A particle in a floor plan of eleven rectangles

· A · ·
B C D E
F G H ·
I J K ·

The columns are 1, 1, 2 and 1 wide, and the rows, from the top, 1, 2, 3 and 3 high. Bound the lowest eigenvalue λ of the continuum −∇² in the lettered region, with ψ = 0 on its walls. Which shared edges matter most to the lower bound?

Bounds are rounded outwards (lower ones down, upper ones up). Gaps and losses come from the printed bounds.

Enlarging the region lowers λ, so the enclosing 5×9 box gives λ ≥ π²(1/25 + 1/81) ≥ 0.5166. Rounding it into a disc of the same area 35 also lowers it (Faber–Krahn), so λ ≥ 2.4048²π/35 ≥ 0.5190. Along a wall-to-wall chord of length ℓ, the kinetic energy is at least π²/ℓ² per unit probability. Summed over the axis-parallel chords through a point, 1/ℓ² is 1/81 + 1/25 = 106/2025 in C; 1/64 + 1/25 = 89/1600 in B and D; 1/81 + 1/16 = 97/1296 in G and J; 1/64 + 1/16 = 5/64 in F, H, I and K; 1/25 + 1/4 = 29/100 in E; 1/81 + 1 = 82/81 in A. So λ ≥ 106π²/2025 ≥ 0.5166.

The inscribed 4×8 rectangle BCDFGHIJK gives λ ≤ 5π²/64 ≤ 0.7711. A better trial state mixes the normalized ground states of two rectangles, each extended by zero: u₁ on BCDFGHIJK (4×8, level 0.7711) and u₂ on BCDE (5×2, level 2.863). Where they overlap, (∫uᵢuⱼ, ∫∇uᵢ·∇uⱼ) is (0.223, 0.123) for u₁u₂. These are rounded to the safe side, and ψ = 50u₁ + u₂ has ∫ψ² ≥ 2523.3 and ∫|∇ψ|² ≤ 1942.913, so λ ≤ 0.7700.

Hersch's method gives each shared edge its own number p, and adds p∫ψ² over that edge to the energy on one side and −p∫ψ² on the other, which changes nothing in total. Each rectangle then separates into intervals with these Robin coefficients at their ends (∞ at walls), and λ is at least the lowest rectangle's level. The table gives each interval's two coefficients and its ground state, with rounded constants and coordinates measured within the rectangle, and adds up the exact levels, each rounded down.

rectangle | x ends: ground state | y ends: ground state | level ≥
A | (∞, ∞): sin(πx) | (−3.03, ∞): sinh(3.02(1−y)) | 9.8696 − 9.0931 = 0.7765
B | (∞, −0.83): sin(0.702x) | (−0.31, ∞): sin(0.514(2−y)) | 0.4929 + 0.2642 = 0.7571
C | (0.83, 0): cos(0.802(1−x)) | (−0.34, 3.03): sin(0.332(2−y) + 0.11) | 0.6437 + 0.1105 = 0.7542
D | (0, 1.51): cos(0.597x) | (−0.2, ∞): sin(0.632(2−y)) | 0.3565 + 0.3996 = 0.7561
E | (−1.51, ∞): sinh(1.30(1−x)) | (∞, ∞): sin(πy/2) | −1.6952 + 2.4674 = 0.7722
F | (∞, −0.79): sin(0.777x) | (0.19, 0.31): cos(0.381y − 0.46) | 0.6041 + 0.1455 = 0.7496
G | (0.79, −0.02): cos(0.771x − 0.80) | (0.2, 0.34): cos(0.394y − 0.47) | 0.5950 + 0.1551 = 0.7501
H | (0.02, ∞): sin(0.798(2−x)) | (0.17, 0.2): cos(0.336y − 0.47) | 0.6366 + 0.1125 = 0.7491
I | (∞, −0.78): sin(0.795x) | (∞, −0.19): sin(0.363y) | 0.6316 + 0.1316 = 0.7632
J | (0.78, 0.01): cos(0.791x − 0.78) | (∞, −0.2): sin(0.351y) | 0.6257 + 0.1231 = 0.7488
K | (−0.01, ∞): sin(0.779(2−x)) | (∞, −0.17): sin(0.385y) | 0.6068 + 0.1482 = 0.7550

Hence λ ≥ 0.7488, set by J. Subdividing tightens this. Each row below uses the optimal p on its grid for the lower bound, and Rayleigh–Ritz with piecewise biquadratic functions for the upper one. Graded parts grow as 1:3:5:… from both ends.

parts per side | numbers p | functions | lower | upper | gap/upper | time
1 | 14 | 29 | 0.7513 | 0.7644 | 1.7% | 6 ms
2 equal | 72 | 145 | 0.7541 | 0.7606 | 0.85% | 10 ms
4 equal | 320 | 641 | 0.7567 | 0.7598 | 0.41% | 30 ms
8 equal | 1344 | 2689 | 0.7581 | 0.7596 | 0.20% | 0.1 s
8 graded | 1344 | 2689 | 0.75883 | 0.75944 | 0.080% | 90 ms
16 graded | 5504 | 11009 | 0.75923 | 0.75942 | 0.025% | 0.6 s

The certificate's 0.7488 closes 96% of the gap between Faber–Krahn's 0.5190 and the upper bound 0.75942.

The undivided rectangles give 0.7513 with optimal p. Here one edge at a time is held at p = 0, a plain Neumann cut, and the others are re-optimized.

edge | size of its best p | λ ≥ | loss
F–G | 0.79 | 0.5449 | 0.2064
I–J | 0.79 | 0.6529 | 0.0984
B–C | 0.83 | 0.7064 | 0.0449
D–E | 1.52 | 0.7122 | 0.0391
A–C | 3.03 | 0.7307 | 0.0206
C–G | 0.34 | 0.7364 | 0.0149
D–H | 0.20 | 0.7390 | 0.0123
H–K | 0.18 | 0.7417 | 0.0096
G–J | 0.20 | 0.7434 | 0.0079
B–F | 0.31 | 0.7491 | 0.0022
F–I | 0.19 | 0.7502 | 0.0011
G–H | 0.02 | 0.7506 | 0.0007
J–K | 0.01 | 0.7513 | <0.0001
C–D | 0.001 | 0.7513 | <0.0001

The largest p, 3.03 at A–C, isn't the most needed: its two rectangles hold 4.4% of the best trial state, and those of F–G hold 32%.